What spin conditions add to a lower bound: Ti(O)H⁻ with its Ti–O bond stretched to 3.40 Å, in def2-SVP

Ti(O)H⁻, linear at the metal, with its Ti–O bond stretched from 1.64 to 3.40 Å. Its nuclei are fixed at these points, in Å:
Ti 0 0 −0.822
O 0 0 2.578
H 0 0 −2.552
We keep 12 electrons in 40 localized ROHF/def2-SVP orbitals of the triplet, and freeze 20 core electrons. Filled in Hartree–Fock: 1 = σ(Ti–O), 2 = s(O), 3 = px(O), 4 = py(O), 5 = s(H). Half filled: 6 = dδ(Ti), 7 = dz²(Ti). Empty: 8 = dδ′(Ti), 9 = dyz(Ti), 10 = dxz(Ti), 11 = σ*(Ti–O). Outer (empty, and beyond the valence shells): 12–27 = s, px, py, pz, dxy, dyz, dz², dxz, dx²−y², f−3, f−2, f−1, f+0, f+1, f+2, f+3 on Ti; 28–36 = s, px, py, pz, dxy, dyz, dz², dxz, dx²−y² on O; 37–40 = s, px, py, pz on H.

H is the Hamiltonian in these orbitals, defined by its integrals rounded to doubles, and E(singlet), E(triplet) and E(quintet) are its lowest energies at those spins, in this finite basis and not the continuum. Energies are in millihartree, measured from the Hartree–Fock energy, rounded to −923.43021 hartree. Hartree–Fock means the solution that our iterations reach, which need not be the lowest. Bounds are proved, rounding errors included, and other numbers are only computed. The bounds are rounded outwards, and the windows between them come from the printed numbers. A solve can stop short of its optimum, usually by under 0.1 millihartree, so two solves of the same program can differ slightly. Where a solve falls just short of another with the same or fewer conditions, we may give the higher bound for both.

A lower bound L comes from a semidefinite program that writes H − L as a sum of squares, plus terms that vanish at this electron number and spin. The P, Q and G conditions supply the squares O†O in which O is a sum of terms a_p a_q (P), of terms a†_p a†_q (Q), or of terms a†_p a_q and a constant (G). The T2′ condition supplies (C + u)†(C + u) + (C + v)(C + v)†, whose three-body parts cancel. Here C is a sum of cubic terms a†_p a_q a_r, and u and v are sums of single annihilators. The T1 condition supplies C†C + CC† with C a sum of terms a_p a_q a_r. The dual program minimizes the energy over one- and two-electron density matrices that give the vanishing terms a zero mean and no allowed square a negative one. No real state need have these relaxed density matrices.

Upper bounds come from selected-CI trial states of up to about a million determinants. For each state we try two or more choices of orbitals and starting point, suggested by a rough solve at its spin with the part of T2′ defined below, and keep the most promising. The number in brackets after each upper bound is the state's second-order perturbation correction, which estimates how far the bound is from the truth, unless the search has missed a lower state. Where a second-order correction has too many terms to sum, we estimate it from a random sample of them. After the rough solve, each solve starts near the trial state's density matrices or from an earlier solution, so a relaxed value that hardly affects the lower bound can stay too close to the trial state's.

The vanishing terms have the form X Y, where Y annihilates the state and X is any one-electron operator or constant. Y = N̂ − N is always available. What else we may use depends on which state of total spin S we choose to describe.
- None of them. We average over a spin multiplet and say nothing of its S. The density matrices are then spin-symmetric, which makes the program small, but the bound holds for all spins at once.
- Singlet. We also use Y = S₊, S₋ and S_z, at no extra cost.
- S_z. We take a state with S_z = S and use Y = N̂↑ − N↑ and N̂↓ − N↓. That takes about three times as many variables, and the bound holds for every spin from S up.
- Mean of S². We average over the multiplet, and use Y = Ŝ² − S(S + 1) with a constant X, which keeps the program small.
- Highest weight. We take the state with S_z = S, and use Y = S₊ as well.
Below, T2′ means its doublet part, in which C has spin ½, for a singlet or an average, and otherwise its terms that change S_z by ½. All cubic conditions means T1 and the whole of T2′. Where the relaxed occupations differ greatly from the trial state's, either the search for a trial state has missed a lower state, or the conditions don't fix the occupations, as often happens when several states have similar energies.

To gauge the correlation, we look at some of the strongest pair excitations, which move both electrons of a filled orbital i to an empty one a. Each couples to Hartree–Fock by K = (ia|ia) and lies Δ above it, so mixing in that one alone changes the energy by Δ/2 − √(Δ²/4 + K²).
Pair excitations: σ(Ti–O) → σ*(Ti–O) has K = 79 and Δ = 571, which give −10.7; py(O) → outer py(O) has K = 159 and Δ = 2434, which give −10.3; s(O) → σ*(Ti–O) has K = 109 and Δ = 1608, which give −7.4.

The singlet, with S(S + 1) = 0, has E(singlet) ≤ −334.89 (−3.9).
spin condition | squares | relaxed ⟨Ŝ²⟩ | E(singlet) ≥ | window
singlet | P, Q and G | 0.00 | −455.15 | 120.26
singlet | with T2′ | 0.00 | −369.49 | 34.60
Some orbitals' occupations, with the singlet condition:
orbital | trial state | relaxed, with P, Q and G | relaxed, with T2′
px(O) | 0.99 | 1.40 | 1.45
py(O) | 1.97 | 1.40 | 1.27
dδ(Ti) | 0.99 | 0.56 | 0.64
σ*(Ti–O) | 0.93 | 1.08 | 1.20

The triplet, with S(S + 1) = 2, has E(triplet) ≤ −331.91 (−2.8).
spin condition | squares | relaxed ⟨Ŝ²⟩ | E(triplet) ≥ | window
none | P, Q and G | 2.04 | −458.47 | 126.56
none | with T2′ | 1.09 | −370.14 | 38.23
none | with all cubic conditions | 0.99 | −368.10 | 36.19
S_z | P, Q and G | 2.96 | −452.47 | 120.56
S_z | with T2′ | 2.79 | −367.63 | 35.72
mean of S² | P, Q and G | 2.00 | −458.47 | 126.56
mean of S² | with T2′ | 2.00 | −370.10 | 38.19
mean of S² | with all cubic conditions | 2.00 | −368.01 | 36.10
highest weight | P, Q and G | 2.00 | −451.38 | 119.47
highest weight | with T2′ | 2.00 | −367.41 | 35.50
Some orbitals' occupations and spin densities n↑ − n↓, with the highest-weight condition:
orbital | trial state | relaxed, with P, Q and G | relaxed, with T2′
px(O) | 1.97, 0.00 | 1.43, 0.18 | 1.29, 0.37
py(O) | 0.99, 0.95 | 1.43, 0.18 | 1.46, 0.26
dδ(Ti) | 0.01, 0.00 | 0.57, 0.42 | 0.65, 0.49
dδ′(Ti) | 0.99, 0.94 | 0.45, 0.33 | 0.39, 0.27
dxz(Ti) | 0.00, 0.00 | 0.34, 0.24 | 0.26, 0.18
σ*(Ti–O) | 0.94, 0.06 | 1.02, 0.11 | 1.19, 0.06

The quintet, with S(S + 1) = 6, has E(quintet) ≤ −334.58 (−2.6).
spin condition | squares | relaxed ⟨Ŝ²⟩ | E(quintet) ≥ | window
S_z | P, Q and G | 6.19 | −426.76 | 92.18
S_z | with T2′ | 6.20 | −350.95 | 16.37
mean of S² | P, Q and G | 6.00 | −452.84 | 118.26
mean of S² | with T2′ | 6.00 | −366.57 | 31.99
mean of S² | with all cubic conditions | 6.00 | −364.25 | 29.67
highest weight | P, Q and G | 6.00 | −425.98 | 91.40
highest weight | with T2′ | 6.00 | −350.51 | 15.93
Some orbitals' occupations and spin densities n↑ − n↓, with the highest-weight condition:
orbital | trial state | relaxed, with P, Q and G | relaxed, with T2′
px(O) | 0.99, 0.98 | 1.44, 0.46 | 1.38, 0.57
py(O) | 1.97, 0.00 | 1.44, 0.45 | 1.45, 0.49
dδ(Ti) | 0.57, 0.57 | 0.58, 0.55 | 0.64, 0.63
dz²(Ti) | 0.45, 0.32 | 0.46, 0.30 | 0.41, 0.24
dδ′(Ti) | 0.42, 0.42 | 0.47, 0.45 | 0.40, 0.39
dyz(Ti) | 0.57, 0.57 | 0.49, 0.46 | 0.48, 0.47
dxz(Ti) | 0.42, 0.42 | 0.49, 0.46 | 0.48, 0.47
σ*(Ti–O) | 0.94, 0.35 | 1.01, 0.32 | 1.10, 0.30

The best bounds in each spin's table give −32.52 ≤ E(triplet) − E(singlet) ≤ 37.58 and −18.60 ≤ E(quintet) − E(triplet) ≤ 32.83. The singlet has the lowest trial energy, but the bounds don't prove that it lies below the triplet or the quintet.